A particle in a polyomino of 21 squares

· · A B C · ·
D E F G H I J
K L M N O P ·
Q R S T U · ·

A to U are unit squares. Bound the lowest eigenvalue λ of the continuum −∇² in the lettered region, with ψ = 0 on its walls. Then bound the probabilities of some well-occupied squares.

Bounds, including those on probabilities, are rounded outwards (lower ones down, upper ones up). Gaps and the probabilities' ranges come from the printed bounds.

Enlarging the region lowers λ, so the enclosing 7×4 box gives λ ≥ π²(1/49 + 1/16) ≥ 0.8182. Rounding it into a disc of the same area 21 also lowers it (Faber–Krahn), so λ ≥ 2.4048²π/21 ≥ 0.8651. Along a wall-to-wall chord of length ℓ, the kinetic energy is at least π²/ℓ² per unit probability. Summed over the axis-parallel chords through a point, 1/ℓ² is 1/49 + 1/16 = 65/784 in F, G and H; 1/36 + 1/16 = 13/144 in M, N and O; 1/25 + 1/16 = 41/400 in S, T and U; 1/49 + 1/9 = 58/441 in D and E; 1/36 + 1/9 = 5/36 in K and L; 1/25 + 1/9 = 34/225 in Q and R; and no less in A, B, C, I, J and P. So λ ≥ 65π²/784 ≥ 0.8182.

The inscribed 5×3 rectangle DEFGHKLMNOQRSTU gives λ ≤ 34π²/225 ≤ 1.492. A better trial state mixes the normalized ground states of three rectangles, each extended by zero: u₁ on DEFGHKLMNOQRSTU (5×3, level 1.492), u₂ on ABCFGHMNOSTU (3×4, level 1.714) and u₃ on DEFGHIKLMNOP (6×2, level 2.742). Where they overlap, (∫uᵢuⱼ, ∫∇uᵢ·∇uⱼ) is (0.652, 0.661) for u₁u₂; (0.770, 1.06) for u₁u₃; (0.695, 0.621) for u₂u₃. These are rounded to the safe side, and ψ = 10u₁ + 7u₂ + u₃ has ∫ψ² ≥ 266.41 and ∫|∇ψ|² ≤ 358.362, so λ ≤ 1.346.

Hersch's method gives each shared edge its own number p, and adds p∫ψ² over that edge to the energy on one side and −p∫ψ² on the other, which changes nothing in total. Each square then separates into intervals with these Robin coefficients at their ends (∞ at walls), and λ is at least the lowest square's level. The table gives each interval's two coefficients and its ground state, with rounded constants and coordinates measured within the square, and adds up the exact levels, each rounded down.

square | x ends: ground state | y ends: ground state | level ≥
A | (∞, −0.2): sin(1.43x) | (−1.3, ∞): sinh(0.978(1−y)) | 2.050 − 0.956 = 1.094
B | (0.2, 0.41): cos(0.756x − 0.26) | (−0.82, ∞): sin(0.722(1−y)) | 0.571 + 0.520 = 1.091
C | (−0.41, ∞): sin(1.26(1−x)) | (−1.15, ∞): sinh(0.681(1−y)) | 1.575 − 0.464 = 1.111
D | (∞, −1.01): sinh(0.173x) | (−0.59, ∞): sin(1.06(1−y)) | −0.031 + 1.133 = 1.102
E | (1.01, −0.83): sinh(0.789x + 1.0) | (−0.35, ∞): sin(1.31(1−y)) | −0.623 + 1.715 = 1.092
F | (0.83, −0.16): cos(0.661x − 0.90) | (−0.17, 1.3): sin(0.807(1−y) + 0.56) | 0.436 + 0.652 = 1.088
G | (0.16, 0.41): cos(0.729x − 0.22) | (−0.06, 0.82): cos(0.750y + 0.080) | 0.530 + 0.562 = 1.092
H | (−0.41, 1.35): sin(0.541(1−x) + 0.38) | (−0.01, 1.15): cos(0.897y + 0.011) | 0.292 + 0.804 = 1.096
I | (−1.35, 2.97): sinh(1.27(1−x) + 0.46) | (0.12, ∞): sin(1.64(1−y)) | −1.604 + 2.701 = 1.097
J | (−2.97, ∞): sinh(2.95(1−x)) | (∞, ∞): sin(πy) | −8.726 + 9.869 = 1.143
K | (∞, −1.01): sinh(0.173x) | (0.66, 0.59): cos(1.06y − 0.56) | −0.031 + 1.129 = 1.098
L | (1.01, −0.41): sin(0.393x + 0.37) | (0.69, 0.35): cos(0.967y − 0.62) | 0.154 + 0.935 = 1.089
M | (0.41, −0.04): cos(0.560x − 0.63) | (0.72, 0.17): cos(0.878y − 0.69) | 0.314 + 0.770 = 1.084
N | (0.04, 0.42): cos(0.642x − 0.062) | (0.76, 0.06): cos(0.820y − 0.75) | 0.411 + 0.672 = 1.083
O | (−0.42, 1.35): sin(0.525(1−x) + 0.37) | (1.12, 0.01): cos(0.903y − 0.89) | 0.275 + 0.815 = 1.090
P | (−1.35, ∞): sinh(1.06(1−x)) | (∞, −0.12): sin(1.49y) | −1.127 + 2.221 = 1.094
Q | (∞, −0.95): sin(0.385x) | (∞, −0.66): sin(0.976y) | 0.148 + 0.953 = 1.101
R | (0.95, −0.35): sin(0.472x + 0.46) | (∞, −0.69): sin(0.935y) | 0.222 + 0.874 = 1.096
S | (0.35, −0.01): cos(0.549x − 0.57) | (∞, −0.72): sin(0.891y) | 0.301 + 0.794 = 1.095
T | (0.01, 0.45): cos(0.633x − 0.016) | (∞, −0.76): sin(0.828y) | 0.401 + 0.686 = 1.087
U | (−0.45, ∞): sin(1.22(1−x)) | (∞, −1.12): sinh(0.607y) | 1.479 − 0.369 = 1.110

Hence λ ≥ 1.083, set by N. Subdividing tightens this. Each row below uses the optimal p on its grid for the lower bound, and Rayleigh–Ritz with piecewise biquadratic functions for the upper one. Graded parts grow as 1:3:5:… from both ends.

parts per side | numbers p | functions | lower | upper | gap/upper | time
1 | 31 | 63 | 1.090 | 1.146 | 4.9% | 6 ms
2 equal | 146 | 293 | 1.112 | 1.141 | 2.5% | 20 ms
4 equal | 628 | 1257 | 1.124 | 1.138 | 1.2% | 40 ms
8 equal | 2600 | 5201 | 1.1314 | 1.1371 | 0.50% | 0.4 s
8 graded | 2600 | 5201 | 1.1335 | 1.1366 | 0.27% | 0.2 s
16 graded | 10576 | 21153 | 1.13562 | 1.13649 | 0.077% | 1.2 s

The certificate's 1.083 closes 80% of the gap between Faber–Krahn's 0.8651 and the upper bound 1.13649.

Add a potential ±v where the ground state has probability P. As a trial state it gives λ(±v) ≤ λ ± vP, so with λ ≤ 1.13649, Hersch's lower bounds on λ(+v) and λ(−v) confine P.

place | v | λ(+v) ≥ | λ(−v) ≥ | proved range of P | best trial state
N | 0.2 | 1.16738 | 1.10088 | 15.4% to 17.9% | 16.6%
M | 0.2 | 1.16572 | 1.10242 | 14.6% to 17.1% | 15.8%
G | 0.2 | 1.16343 | 1.10471 | 13.4% to 15.9% | 14.7%
F | 0.2 | 1.15595 | 1.11288 | 9.7% to 11.9% | 10.8%